Bounds on the magnetization curve of the spin-1/2 Heisenberg antiferromagnet on the Shastry–Sutherland lattice with centred triangles, J = (1, 1, 1, 1)

Spins 1/2 sit on the infinite Shastry–Sutherland lattice with centred triangles. Its 2D cell has eight sites (A1 to A4, B1 to B4), and A2(0,−1) is A2 shifted by (0,−1) cells. Each cell's 22 bonds form four symmetry classes:
class 1, J₁ = 1: A1–A2, A1–A2(0,−1), A1–A3, A1–A3(1,0), A2–A4, A2–A4(1,0), A3–A4, A3–A4(0,−1) (making a connected net)
class 2, J₂ = 1: A1–A4, A2–A3(1,1) (making dimers)
class 3, J₃ = 1: A1–B3, A2–B1, A3–B2, A4–B4 (spokes, making dimers)
class 4, J₄ = 1: A1–B1, A1–B2, A2–B3(0,1), A2–B4(1,0), A3–B3(−1,0), A3–B4(0,−1), A4–B1, A4–B2 (spokes, making squares)
H = Σ J Sᵢ·Sⱼ − h Σ Sᶻᵢ counts each bond once, with ħ = 1. Bound the ground-state energy per site e at every h ≥ 0, and the field h* at which all spins become polarized.

Decimal bounds and ranges are rounded outwards (lower ends down, upper ends up). Gaps come from the rounded bounds.

Let c₁, c₂, c₃, c₄ be the mean of ⟨S·S⟩ over each class, and m that of ⟨Sᶻ⟩, which by site letter is m = (1/2)m(A) + (1/2)m(B). Then e = c₁ + (1/4)c₂ + (1/2)c₃ + c₄ − hm. A piece with total spin T has Tᶻ ≤ T, so any rising line under its levels, plotted against T, is an operator inequality in Tᶻ. Averaged over the piece's symmetry copies, it holds for these means in any state. S₁, S₂, … are a piece's spins as listed, and a sum of spins shares its letter with its quantum number.

The bond A1–A2 has levels −3/4, 1/4 at T = 0, 1, so c₁ ≥ max[−3/4, 2m(A) − 3/4].
The bond A1–A4 likewise gives c₂ ≥ max[−3/4, 2m(A) − 3/4].
The bond A1–B3 likewise gives c₃ ≥ max[−3/4, m(A) + m(B) − 3/4].
The bond A1–B1 likewise gives c₄ ≥ max[−3/4, m(A) + m(B) − 3/4].
(a) On the 5-site piece {A1, A4, A3, A2, B1}, K = S₄+S₅, L = S₃+K and T = S₁+S₂+L give 2(S₁·S₂ + S₁·L + S₂·L) + 3S₄·S₅ = T(T+1) − L(L+1) + (3/2)K(K+1) − 15/4. Its lowest level for each T is −15/4, −3/4, 17/4 at T = 1/2, 3/2, 5/2, and Tᶻ averages to 4m(A) + m(B). So
  8c₁ + 2c₂ + 3c₃ + 4c₄ ≥ max[−15/4, 12m(A) + 3m(B) − 21/4, 20m(A) + 5m(B) − 33/4].
(b) The 5-site piece {A1, A4, B2, A2, B1} has the levels of (a), and Tᶻ averages to 3m(A) + 2m(B). So
  4c₁ + 2c₂ + 3c₃ + 8c₄ ≥ max[−15/4, 9m(A) + 6m(B) − 21/4, 15m(A) + 10m(B) − 33/4].

Minimizing e under these, with c₁ ≤ 1/4, c₂ ≤ 1/4, c₃ ≤ 1/4, c₄ ≤ 1/4, |m(A)| ≤ 1/2 and |m(B)| ≤ 1/2, gives a broken line:
h | optimal c₁, c₂, c₃, c₄ | optimal m(A), m(B) | e ≥
0 to 3/2 | −5/12, 1/4, 1/4, −5/12 | −1/6, 1/2 | −31/48 − (1/6)h
3/2 to 7/2 | −13/24, 1/4, 1/4, −1/6 | 0, 1/2 | −25/48 − (1/4)h
7/2 to 9/2 | −1/3, 1/4, 1/4, −1/12 | 1/6, 1/2 | −11/48 − (1/3)h
9/2 to 35/6 | −1/4, 1/4, 1/6, 1/16 | 1/4, 1/2 | −1/24 − (3/8)h
above 35/6 | 1/4, 1/4, 1/4, 1/4 | 1/2, 1/2 | 11/16 − (1/2)h
As e is concave in h, and its slope is at least −1/2, only the corners need proof, each by a positive combination of the inequalities:
  h = 0: e = (1/12)(−c₂) + (1/12)(8c₁ + 2c₂ + 3c₃ + 4c₄) + (1/12)(4c₁ + 2c₂ + 3c₃ + 8c₄) ≥ −1/48 − 5/16 − 5/16 = −31/48
  h = 3/2: e = (1/4)(−m(B)) + (1/12)(−c₂) + (1/12)(8c₁ + 2c₂ + 3c₃ + 4c₄) + (1/12)(4c₁ + 2c₂ + 3c₃ + 8c₄ − 9m(A) − 6m(B)) ≥ −1/8 − 1/48 − 5/16 − 7/16 = −43/48
  h = 7/2: e = (−m(B)) + (1/12)(−c₂) + (1/12)(8c₁ + 2c₂ + 3c₃ + 4c₄ − 12m(A) − 3m(B)) + (1/12)(4c₁ + 2c₂ + 3c₃ + 8c₄ − 9m(A) − 6m(B)) ≥ −1/2 − 1/48 − 7/16 − 7/16 = −67/48
  h = 9/2: e = (7/6)(−m(B)) + (1/12)(−c₂) + (1/12)(8c₁ + 2c₂ + 3c₃ + 4c₄ − 12m(A) − 3m(B)) + (1/12)(4c₁ + 2c₂ + 3c₃ + 8c₄ − 15m(A) − 10m(B)) ≥ −7/12 − 1/48 − 7/16 − 11/16 = −83/48
  h = 35/6: e = (5/3)(−m(B)) + (1/12)(−c₂) + (1/12)(8c₁ + 2c₂ + 3c₃ + 4c₄ − 20m(A) − 5m(B)) + (1/12)(4c₁ + 2c₂ + 3c₃ + 8c₄ − 15m(A) − 10m(B)) ≥ −5/6 − 1/48 − 11/16 − 11/16 = −107/48

Trial states give upper bounds. In the cone state the spins have azimuth 0° at A1, 180° at A2, 180° at A3, 0° at A4, 180° at B1, 180° at B2, 0° at B3, 0° at B4 in every cell, and one polar angle θ. So e ≤ −(5/16) sin²θ + (11/16) cos²θ − (1/2)h cos θ, which is least at cos θ = (1/4)h, up to 1.
State 1 has each class-3 bond at its lowest level with T = Tᶻ = 0: c₁ = 0, c₂ = 0, c₃ = −3/4, c₄ = 0 and m = 0, so e ≤ −3/8.
State 2 has A1 and A4 down and the rest up: c₁ = −1/4, c₂ = 1/4, c₃ = 0, c₄ = 0 and m = 1/4, so e ≤ −3/16 − (1/4)h.
State 3 has A1 down and the rest up: c₁ = 0, c₂ = 0, c₃ = 1/8, c₄ = 1/8 and m = 3/8, so e ≤ 3/16 − (3/8)h.
State 4 has all spins up: c₁ = 1/4, c₂ = 1/4, c₃ = 1/4, c₄ = 1/4 and m = 1/2, so e ≤ 11/16 − (1/2)h.

The pieces are added one at a time below. Gaps are relative to 0.375, the size of the trial energy at h = 0. The last column is what the inequalities allow once e is at most the trial energy, before that is rounded.
h | e ≥ from bonds | with (a) | with (b) | e ≤ | gap | m over its saturated value
0 | −2.063 | −0.938 | −0.646 | −0.375 (state 1) | 72% | ≤ 0.59
1 | −2.063 | −0.938 | −0.813 | −0.437 (state 2) | 100% | ≤ 0.74
2 | −2.063 | −1.125 | −1.021 | −0.687 (state 2) | 89% | 0.04 to 0.81
3 | −2.063 | −1.375 | −1.271 | −0.937 (state 3) | 89% | 0.19 to 0.92
4 | −2.313 | −1.625 | −1.563 | −1.312 (state 4) | 67% | 0.33 to 1.00
5 | −2.563 | −1.969 | −1.917 | −1.812 (state 4) | 28% | 0.55 to 1.00

Above h = 35/6 the lower bound equals the polarized state's energy, so h* ≤ 35/6. The cone is lower than that state up to h = 4. Small tilts εu, with u = −7, 7, 7, −7, 1, 1, −1, −1 on A1, A2, A3, A4, B1, B2, B3, B4, do better. As Σ(uᵢ − uⱼ)² is 1568, 0, 144 and 512 by class, they change a cell's energy by ε²/2 times hΣSᵢuᵢ² − ΣJSᵢSⱼ(uᵢ − uⱼ)² = 100h − 556, which is negative for h < 139/25. So 5.560 ≤ h* ≤ 5.834.